Band minimum with Rashba spin–orbit coupling, in a hexagonal lattice with plane group p6mm

A spin-½ particle in the infinite plane has H = p² + 0.5 p₁σy − 0.5 p₂σx + V, where p₁ and p₂ are the components of −i∇ along ∇x and across it (on the side of ∇y), and

V = −0.8 C₁ + 0.3 C₂
C₁ = cos x + cos y + cos(x − y)
C₂ = cos(4x − 3y) + cos(4x − y) + cos(3x − 4y) + cos(3x + y) + cos(x − 4y) + cos(x + 3y)

The coordinates are the phases bᵢ·r of the cell's reciprocal basis, so ∇² = ∂x² + ∂x∂y + ∂y², with energies in units of ħ²b₁²/2m. Reciprocal vectors G = (h, j) have integer entries, and |G|² = h² + hj + j². Bound its least energy E₁ over all Bloch vectors.

Bounds are rounded outwards (lower ones down, upper ones up), and squared distances are rounded up. Percentages come from the printed numbers.

Term by term V ≥ −(0.8×3 + 0.3×6) = −4.2, and subdividing the cell proves V ≥ v = −2.57. First bound E₀, the least energy of p² + V, whose eigenfunction is positive and so fully symmetric.

function | t = p² | mean square
f₁ = 1 | 0 | 1
f₂ = cos x + cos y + cos(x − y) | 1 | 3/2
f₃ = cos(2x − y) + cos(x − 2y) + cos(x + y) | 3 | 3/2
f₄ = cos 2x + cos 2y + cos(2x − 2y) | 4 | 3/2
f₅ = cos(3x − 2y) + cos(3x − y) + cos(2x − 3y) + cos(2x + y) + cos(x − 3y) + cos(x + 2y) | 7 | 3
f₆ = cos 3x + cos 3y + cos(3x − 3y) | 9 | 3/2
f₇ = cos(4x − 2y) + cos(2x − 4y) + cos(2x + 2y) | 12 | 3/2
f₈ = cos(4x − 3y) + cos(4x − y) + cos(3x − 4y) + cos(3x + y) + cos(x − 4y) + cos(x + 3y) | 13 | 3
f₉ = cos 4x + cos 4y + cos(4x − 4y) | 16 | 3/2
f₁₀ = cos(5x − 3y) + cos(5x − 2y) + cos(3x − 5y) + cos(3x + 2y) + cos(2x − 5y) + cos(2x + 3y) | 19 | 3
f₁₁ = cos(5x − 4y) + cos(5x − y) + cos(4x − 5y) + cos(4x + y) + cos(x − 5y) + cos(x + 4y) | 21 | 3

C₁f₁ = f₂
C₂f₁ = f₈
Vf₁ = −0.8 f₂ + 0.3 f₈
C₁f₂ = (3/2) f₁ + f₂ + f₃ + (1/2) f₄
C₂f₂ = (1/2) f₅ + f₆ + f₇ + f₉ + (1/2) f₁₀ + (1/2) f₁₁
Vf₂ = −1.2 f₁ − 0.8 f₂ − 0.8 f₃ − 0.4 f₄ + 0.15 f₅ + 0.3 f₆ + 0.3 f₇ + 0.3 f₉ + 0.15 f₁₀ + 0.15 f₁₁

Orthogonal to f₁ and f₂, p² + V ≥ t + v ≥ 3 − 2.57 = 0.43. So E = −1.155 is a lower bound if the Schur complement of p² + V − E on f₁ and f₂ is nonnegative. Each other function lowers that by at most the product of its couplings over t + v − E, which leaves [[a, b], [b, c]], with
a = 1.155 − 0.27/11.585 ≥ 1.1316
c = 2.0325 − 0.96/1.585 − 0.24/2.585 − 0.0675/5.585 − 0.135/7.585 − 0.135/10.585 − 0.135/14.585 − 0.0675/17.585 − 0.0675/19.585 ≥ 1.2747
b = −1.2
As a > 0 and ac ≥ b², E₀ ≥ −1.155. From above, f₁ + u f₂ has energy (−2.4 u + 0.3 u²)/(1 + 1.5 u²), and u = 0.74 gives E₀ ≤ −0.884. More functions give −1.0130 ≤ E₀ ≤ −1.0129.

Without V the least energy is min [p² − 0.5 |p|] = −0.0625, so E₁ ≥ −2.633. Multiplying the minimizing spinor plane wave by that eigenfunction gives E₁ ≤ E₀ − 0.0625 ≤ −1.075. Completing squares, H = (p₁ + 0.25σy)² + (p₂ − 0.25σx)² − 0.125 + V. A gauge field, even a matrix one, can't bring the kinetic energy below that of the spinor's modulus, so this diamagnetic inequality gives E₁ ≥ E₀ − 0.125 ≥ −1.1380. Or give a share s of p² to the spin terms and the rest to V, and add the two parts' least energies. These rows include the best of s = 0.1, 0.2, …, 0.9:

s | spin part ≥ | lattice part ≥ | E₁ ≥
0.1 | −0.625 | −1.076 | −1.701
0.3 | −0.209 | −1.219 | −1.428
0.5 | −0.125 | −1.389 | −1.514

V's symmetries, with the spin turned to match, and time reversal leave 1/12 of the zone, a triangle with corners Γ = (0, 0), M = (1/2, 0) and K = (1/3, 1/3). Keep 374 spinor waves, and use H ≥ p² − 0.5 |p| − 2.57 on the rest, with |p| ≥ |G| − max |k|, in a Schur complement at energy 0.4, to get a lower matrix. Cut the domain into cells, and let μ be the lower matrix's least eigenvalue at k, which is at most the lowest band there. For any point c, μ − |k − c|² is concave in k, so its least value at the corners bounds the whole cell. With rounded entries, eight triangles give E₁ ≥ −1.145:

corners | μ there | c | squared distance to c | least difference
Γ, (1/4, 0), (1/12, 1/12) | −1.125, −1.129, −1.128 | (0.13, 0) | 0.017, 0.015, 0.006 | −1.144
(1/12, 1/12), (1/4, 0), (1/6, 1/6) | −1.128, −1.129, −1.129 | (0.17, 0.08) | 0.008, 0.007, 0.008 | −1.137
(1/6, 1/6), (1/3, 1/12), (1/4, 1/4) | −1.129, −1.128, −1.128 | (0.25, 0.17) | 0.008, 0.008, 0.007 | −1.137
(1/4, 0), (1/3, 1/12), (1/6, 1/6) | −1.129, −1.128, −1.129 | (0.25, 0.08) | 0.007, 0.008, 0.008 | −1.137
(1/4, 0), M, (1/3, 1/12) | −1.129, −1.126, −1.128 | (0.37, 0) | 0.015, 0.017, 0.006 | −1.144
(1/4, 1/4), (1/3, 1/12), K | −1.128, −1.128, −1.126 | (0.33, 0.2) | 0.005, 0.014, 0.019 | −1.145
(1/3, 1/12), (5/12, 1/6), K | −1.128, −1.127, −1.126 | (0.33, 0.2) | 0.014, 0.006, 0.019 | −1.145
(1/3, 1/12), M, (5/12, 1/6) | −1.128, −1.126, −1.127 | (0.41, 0.09) | 0.007, 0.009, 0.007 | −1.135

Ritz's value at (1/6, 1/6) gives E₁ ≤ −1.128710. The slack is the distance to the best upper bound, as a share of E₀ − E₁ ≈ 0.116. Now bisect the worst cell repeatedly, each half keeping its parent's bound if that is better. Here the corner values and distances aren't rounded.

method | E₁ ≥ | slack | time
diamagnetic | −1.1380 | 8.0% | –
sharing, s = 0.3 | −1.428 | 258% | –
one triangle | −1.209 | 69% | 0.2 s
eight triangles | −1.143 | 12% | 2.2 s
30 triangles | −1.1324 | 3.2% | 9.2 s
120 triangles | −1.12905 | 0.29% | 40 s
500 triangles | −1.128723 | 0.011% | 150 s

So −1.128723 ≤ E₁ ≤ −1.128710. At Γ the band is at least −1.1244, so the minimum isn't there. The spin terms gain between 1.85 and 1.86 times what they do without V. At other couplings:

spin–orbit terms times | E₀ − E₁ | without V | a near-best k
0.5 | [0.029, 0.030] | 0.016 | (0.13, 0)
1 | [0.115, 0.116] | 0.063 | (0.17, 0.17)
1.5 | [0.251, 0.252] | 0.141 | (0.25, 0.25)